Weighted cluster bounds for the Kondo lattice model on the simple hexagonal lattice at n = 5/6

Spin-½ electrons move on an infinite three-dimensional lattice. Each site i also has a localized spin ½, labelled i′. The bond vectors, in the lattice basis, are of two types:
  α: (1,0,0), (0,1,0), (1,1,0)
  β (between layers): (0,0,1)
Each site has eight bonds.

  H = −Σ_bonds t T_ij + Σ_sites J_K S_i·S_i′,

with T_ij = Σ_σ (c†_iσ c_jσ + h.c.), n_i = n_i↑ + n_i↓ and S_i the spin at i. Here t = 1 and J_K = −2. There are n = 5/6 electrons per site, and e is the ground-state energy per site. How well do clusters of 2 to 6 sites, and stars, bound e from below?

Bounds are rounded outwards (lower ones down, upper ones up), and levels are rounded down unless marked “about”. Unless stated otherwise, gaps and percentages come from the printed numbers.

Single bonds. Sharing each site's terms equally among its bonds writes H − μ Σ n_i, with μ = −7.6, as a sum of two-site operators h.
  α, 3 per cell: h = −T_12 − 0.25(S_1·S_1′ + S_2·S_2′) + 0.95(n_1 + n_2). With N = 0 to 4 electrons the lowest levels are 0, −0.1125, −0.1104, 1.7875 and 3.8.
  β, 1 per cell: the same h as α.
A cell has ⟨Σ n_i⟩ = 5/6, so e ≥ 3 × (−0.1125) − 0.1125 − 7.6 × 5/6 ≥ −6.7834.

Stars. Give each site its own terms, with μ = −0.5, and half of each of its bonds. Its neighbours then enter through a single orbital 2, with hopping ½√(Σt²).
  Σt² = 8 × 1², so h = −√2 T_12 − 2 S_1·S_1′ + 0.5 n_1, with lowest levels 0, −√2 ≥ −1.4143, −2.4657, −1 and 1 for N = 0 to 4.
So e ≥ −2.4657 − 0.5 × 5/6 ≥ −2.8824.

Upper bounds come from trial states. Uncorrelated sites, filled at random so as to minimize just the on-site terms, have energy −5/12. A Fermi sea among frozen local spins (hardly any net spin) gives e ≤ −2.3369. Separate rods holding 1/2 of the bonds, in matrix-product states of bond dimension 50, give e ≤ −1.7427. A gap is the distance from a lower bound to −2.3369, relative to the energy −5/12 + 2.3369 ≈ 1.9202 gained over the uncorrelated sites.

Anderson's clusters. Averaging a ground state over the lattice's symmetries keeps its energy and gives equivalent terms equal means. So if a cluster operator h has the same total coefficient, for each type of term, as one cell of H − μ Σ n_i, then e − (5/6)μ = ⟨h⟩, which is at least the lowest level λ of h over all sectors of particle number and Sᶻ. Each bound has its own best μ, and a cluster's means refer to a mixture of the lowest states of h with the right density. The table gives the lower bound on e when each total is shared equally, and when the shares are optimized. Sites are named by position, so 100 is the site at (1,0,0).
row | sites | shape | bonds | largest sector | equal weights | optimized | gap | seconds
(a) | 000 001 010 | path | 1α 1β | 56 | −6.4303 | −5.9999 | 191% | <0.1
(b) | 000 001 010 011 | 4-ring | 2α 2β | 346 | −5.4415 | −5.4415 | 162% | 0.1
(c) | 000 001 010 110 | triangle, one dangling site | 3α 1β | 346 | −4.8627 | −4.4782 | 112% | 0.4
(d) | 000 001 010 011 110 | triangle, 4-ring | 4α 2β | 2252 | −4.6377 | −4.2217 | 98% | 4
(e) | 000 001 010 100 110 | two triangles, one dangling site | 5α 1β | 2252 | −4.3301 | −3.9107 | 82% | 10
(f) | 000 001 010 011 110 111 | two triangles, three 4-rings | 6α 3β | 15184 | −3.9528 | −3.9528 | 84% | 25
Optimized, (e) with 5 sites beats every equal-weight row. No row reaches the star bound.

Number the sites as listed, from 1. Row (a) has bonds α 13, β 12. Its optimized weights, at μ = −3.33, round to
  h = −3 T_13 − T_12 − 1.44 S_1·S_1′ − 0.56 S_3·S_3′ + 2.02 n_1 − 0.22 n_2 + 1.53 n_3.
With 0, 1, 2, … electrons the lowest levels are about 0.00, −1.80, −3.226, −3.224, −3.18, 1.51, 6.66. The proved minimum gives e ≥ −3.2256 − 3.33 × 5/6 = −6.0006. A separate certificate, not shown, has less rounded coefficients, and its own minimum over all particle numbers gives −5.9999.

Row (c) has bonds α 13 14 34, β 12. Its optimized weights, at μ = 0.5, round to
  h = −2.51(T_13 + T_14)/2 − 0.49 T_34 − T_12 − 1.77 S_1·S_1′ − 0.23(S_3·S_3′ + S_4·S_4′)/2 + 0.15 n_1 + 0.28 n_2 − 0.93(n_3 + n_4)/2.
The levels are about 0.00, −2.60, −4.864, −4.895, −4.897, −4.885, −4.83, −3.15, −1.00. The proved minimum gives e ≥ −4.8971 + 0.5 × 5/6 ≥ −4.4805. A separate certificate with less rounded coefficients gives −4.4782.

Row (d) has bonds α 13 15 24 35, β 12 34. Its optimized weights, at μ = 0.35, round to
  h = −0.99 T_13 − 1.78(T_15 + T_35)/2 − 0.23 T_24 − (T_12 + T_34)/2 − 1.37(S_1·S_1′ + S_3·S_3′)/2 − 0.02(S_2·S_2′ + S_4·S_4′)/2 − 0.61 S_5·S_5′ − 0.67(n_1 + n_3)/2 + 0.49(n_2 + n_4)/2 − 0.17 n_5.
The levels are about 0.00, −2.37, −4.471, −4.514, −4.516, −4.513, −4.41, −3.76, −2.91, −1.88, −0.70. The proved minimum gives e ≥ −4.5163 + 0.35 × 5/6 ≥ −4.2247. A separate certificate with less rounded coefficients gives −4.2217.

Row (e) has bonds α 13 14 15 35 45, β 12. In its certificate, at μ = −0.52, h is the sum over rows of the coefficient times the average of the operators.
operators | equal share | mean at equal shares (uncertified) | optimized coefficient, rounded
T_ij on α bonds, total −3:
  T_13, T_14 | 2/5 | 0.59 | −1.66
  T_15 | 1/5 | 0.62 | −0.81
  T_35, T_45 | 2/5 | 1.22 | −0.53
S_i·S_i′, total −2:
  S_1·S_1′ | 1/5 | 0.04 | −1.97
  S_2·S_2′ | 1/5 | 0.05 | 0
  S_3·S_3′, S_4·S_4′ | 2/5 | 0.07 | 0
  S_5·S_5′ | 1/5 | 0.04 | −0.03
n_i, total 0.52:
  n_1 | 1/5 | 0.93 | 0.44
  n_2 | 1/5 | 1.30 | 0.23
  n_3, n_4 | 2/5 | 0.54 | 0
  n_5 | 1/5 | 0.85 | −0.15
The terms that leave no choice add −T_12.
The levels are about 0.00, −1.90, −3.454, −3.478, −3.478, −3.478, −3.476, −3.18, −2.88, −1.18, 1.04. The proved minimum gives e ≥ −3.4776 − 0.52 × 5/6 ≥ −3.9110. A separate certificate with less rounded coefficients gives −3.9107. Equal weights let ⟨n_2⟩ exceed ⟨n_3⟩ by 0.76, and the optimum brings both to about 0.83.

Reweighting (e) gains 0.4194, or 21% of its gap at equal weights. By the unrounded bounds of separate runs, reweighting only T_ij gives 58% of that gain, only n_i gives 46% and only S_i·S_i′ gives 1%. Reweighting all but T_ij gives 61%, all but n_i gives 69% and all but S_i·S_i′ gives 75%.

The gap 1.5738 of (e) splits among the terms of H by the difference of their uncertified means:
term | coefficient per site | mean in the bound | in the best trial state | part of the gap
T_ij on α bonds | −3 | 0.881 | 0.596 | 0.855
T_ij on β bonds | −1 | 1.118 | 0.447 | 0.671
S_i·S_i′ | −2 | 0.075 | 0.051 | 0.048

Result: −2.8824 ≤ e ≤ −2.3369, a gap of 28%. The lower bound comes from the stars, as worked above.